Band minimum with Rashba spin–orbit coupling, in a hexagonal lattice with plane group p6mm

A spin-½ particle in the infinite plane has H = p² + 0.5 p₁σy − 0.5 p₂σx + V, where p₁ and p₂ are the components of −i∇ along ∇x and across it (on the side of ∇y), and

V = −0.5 C₁ + 0.4 C₂ − 0.3 C₃
C₁ = cos x + cos y + cos(x − y)
C₂ = cos(2x − y) + cos(x − 2y) + cos(x + y)
C₃ = cos(4x − 2y) + cos(2x − 4y) + cos(2x + 2y)

The coordinates are the phases bᵢ·r of the cell's reciprocal basis, so ∇² = ∂x² + ∂x∂y + ∂y², with energies in units of ħ²b₁²/2m. Reciprocal vectors G = (h, j) have integer entries, and |G|² = h² + hj + j². Bound its least energy E₁ over all Bloch vectors.

Bounds are rounded outwards (lower ones down, upper ones up), and squared distances are rounded up. Percentages come from the printed numbers.

Term by term V ≥ −(0.5×3 + 0.4×3 + 0.3×3) = −3.6, and subdividing the cell proves V ≥ v = −1.61. First bound E₀, the least energy of p² + V, whose eigenfunction is positive and so fully symmetric.

function | t = p² | mean square
f₁ = 1 | 0 | 1
f₂ = cos x + cos y + cos(x − y) | 1 | 3/2
f₃ = cos(2x − y) + cos(x − 2y) + cos(x + y) | 3 | 3/2
f₄ = cos 2x + cos 2y + cos(2x − 2y) | 4 | 3/2
f₅ = cos(3x − 2y) + cos(3x − y) + cos(2x − 3y) + cos(2x + y) + cos(x − 3y) + cos(x + 2y) | 7 | 3
f₆ = cos(4x − 2y) + cos(2x − 4y) + cos(2x + 2y) | 12 | 3/2
f₇ = cos(4x − 3y) + cos(4x − y) + cos(3x − 4y) + cos(3x + y) + cos(x − 4y) + cos(x + 3y) | 13 | 3
f₈ = cos(5x − 3y) + cos(5x − 2y) + cos(3x − 5y) + cos(3x + 2y) + cos(2x − 5y) + cos(2x + 3y) | 19 | 3

C₁f₁ = f₂
C₂f₁ = f₃
C₃f₁ = f₆
Vf₁ = −0.5 f₂ + 0.4 f₃ − 0.3 f₆
C₁f₂ = (3/2) f₁ + f₂ + f₃ + (1/2) f₄
C₂f₂ = f₂ + f₄ + (1/2) f₅
C₃f₂ = (1/2) f₅ + (1/2) f₇ + (1/2) f₈
Vf₂ = −0.75 f₁ − 0.1 f₂ − 0.5 f₃ + 0.15 f₄ + 0.05 f₅ − 0.15 f₇ − 0.15 f₈

Orthogonal to f₁ and f₂, p² + V ≥ t + v ≥ 3 − 1.61 = 1.39. So E = −0.354 is a lower bound if the Schur complement of p² + V − E on f₁ and f₂ is nonnegative. Each other function lowers that by at most the product of its couplings over t + v − E, which leaves [[a, b], [b, c]], with
a = 0.354 − 0.24/1.744 − 0.135/10.744 ≥ 0.2038
c = 1.881 − 0.375/1.744 − 0.03375/2.744 − 0.0075/5.744 − 0.0675/11.744 − 0.0675/17.744 ≥ 1.6428
|b| = |−0.75 + 0.3/1.744| ≤ 0.578
As a > 0 and ac ≥ b², E₀ ≥ −0.354. From above, f₁ + u f₂ has energy (−1.5 u + 1.35 u²)/(1 + 1.5 u²), and u = 0.41 gives E₀ ≤ −0.309. More functions give −0.33750 ≤ E₀ ≤ −0.33749.

Without V the least energy is min [p² − 0.5 |p|] = −0.0625, so E₁ ≥ −1.6725. Multiplying the minimizing spinor plane wave by that eigenfunction gives E₁ ≤ E₀ − 0.0625 ≤ −0.3999. Completing squares, H = (p₁ + 0.25σy)² + (p₂ − 0.25σx)² − 0.125 + V. A gauge field, even a matrix one, can't bring the kinetic energy below that of the spinor's modulus, so this diamagnetic inequality gives E₁ ≥ E₀ − 0.125 ≥ −0.4625. Or give a share s of p² to the spin terms and the rest to V, and add the two parts' least energies. These rows include the best of s = 0.1, 0.2, …, 0.9:

s | spin part ≥ | lattice part ≥ | E₁ ≥
0.2 | −0.3125 | −0.3842 | −0.6967
0.4 | −0.1563 | −0.4431 | −0.5994
0.6 | −0.1042 | −0.5203 | −0.6245

V's symmetries, with the spin turned to match, and time reversal leave 1/12 of the zone, a triangle with corners Γ = (0, 0), M = (1/2, 0) and K = (1/3, 1/3). Keep 218 spinor waves, and use H ≥ p² − 0.5 |p| − 1.61 on the rest, with |p| ≥ |G| − max |k|, in a Schur complement at energy 0.4, to get a lower matrix. Cut the domain into cells, and let μ be the lower matrix's least eigenvalue at k, which is at most the lowest band there. For any point c, μ − |k − c|² is concave in k, so its least value at the corners bounds the whole cell. With rounded entries, eight triangles give E₁ ≥ −0.4342:

corners | μ there | c | squared distance to c | least difference
Γ, (1/4, 0), (1/12, 1/12) | −0.3975, −0.4277, −0.4211 | (0.19, 0) | 0.0361, 0.0036, 0.0095 | −0.4336
(1/12, 1/12), (1/4, 0), (1/6, 1/6) | −0.4211, −0.4277, −0.4280 | (0.19, 0.08) | 0.0111, 0.0052, 0.0061 | −0.4341
(1/6, 1/6), (1/3, 1/12), (1/4, 1/4) | −0.4280, −0.4212, −0.4174 | (0.22, 0.15) | 0.0023, 0.0098, 0.0139 | −0.4313
(1/4, 0), (7/24, 1/24), (1/6, 1/6) | −0.4277, −0.4264, −0.4280 | (0.21, 0.08) | 0.0048, 0.0051, 0.0057 | −0.4337
(1/4, 0), M, (1/3, 1/12) | −0.4277, −0.4018, −0.4212 | (0.32, 0) | 0.0049, 0.0324, 0.0083 | −0.4342
(1/4, 1/4), (1/3, 1/12), K | −0.4174, −0.4212, −0.4007 | (0.33, 0.17) | 0.0064, 0.0073, 0.0273 | −0.4285
(7/24, 1/24), (1/3, 1/12), (1/6, 1/6) | −0.4264, −0.4212, −0.4280 | (0.22, 0.11) | 0.0050, 0.0106, 0.0031 | −0.4318
(1/3, 1/12), M, K | −0.4212, −0.4018, −0.4007 | (0.34, 0.16) | 0.0065, 0.0256, 0.0290 | −0.4297

Ritz's value at about (0.156, 0.152), found by the bisection below, gives E₁ ≤ −0.428102. The slack is the distance to the best upper bound, as a share of E₀ − E₁ ≈ 0.0906. Now bisect the worst cell repeatedly, each half keeping its parent's bound if that is better. Here the corner values and distances aren't rounded.

method | E₁ ≥ | slack | time
diamagnetic | −0.4625 | 38% | –
sharing, s = 0.4 | −0.5994 | 189% | –
one triangle | −0.4824 | 60% | 41 ms
eight triangles | −0.4333 | 5.7% | 0.5 s
30 triangles | −0.42881 | 0.78% | 2.1 s
120 triangles | −0.428111 | 0.0099% | 9.6 s

So −0.428111 ≤ E₁ ≤ −0.428102. At Γ the band is at least −0.3975, so the minimum isn't there. The spin terms gain between 1.44 and 1.45 times what they do without V. At other couplings:

spin–orbit terms times | E₀ − E₁ | without V | a near-best k
0.5 | [0.0224, 0.0225] | 0.0156 | (0.07, 0.07)
1 | [0.0906, 0.0907] | 0.0625 | (0.16, 0.15)
1.5 | [0.2050, 0.2052] | 0.1406 | (0.25, 0.25)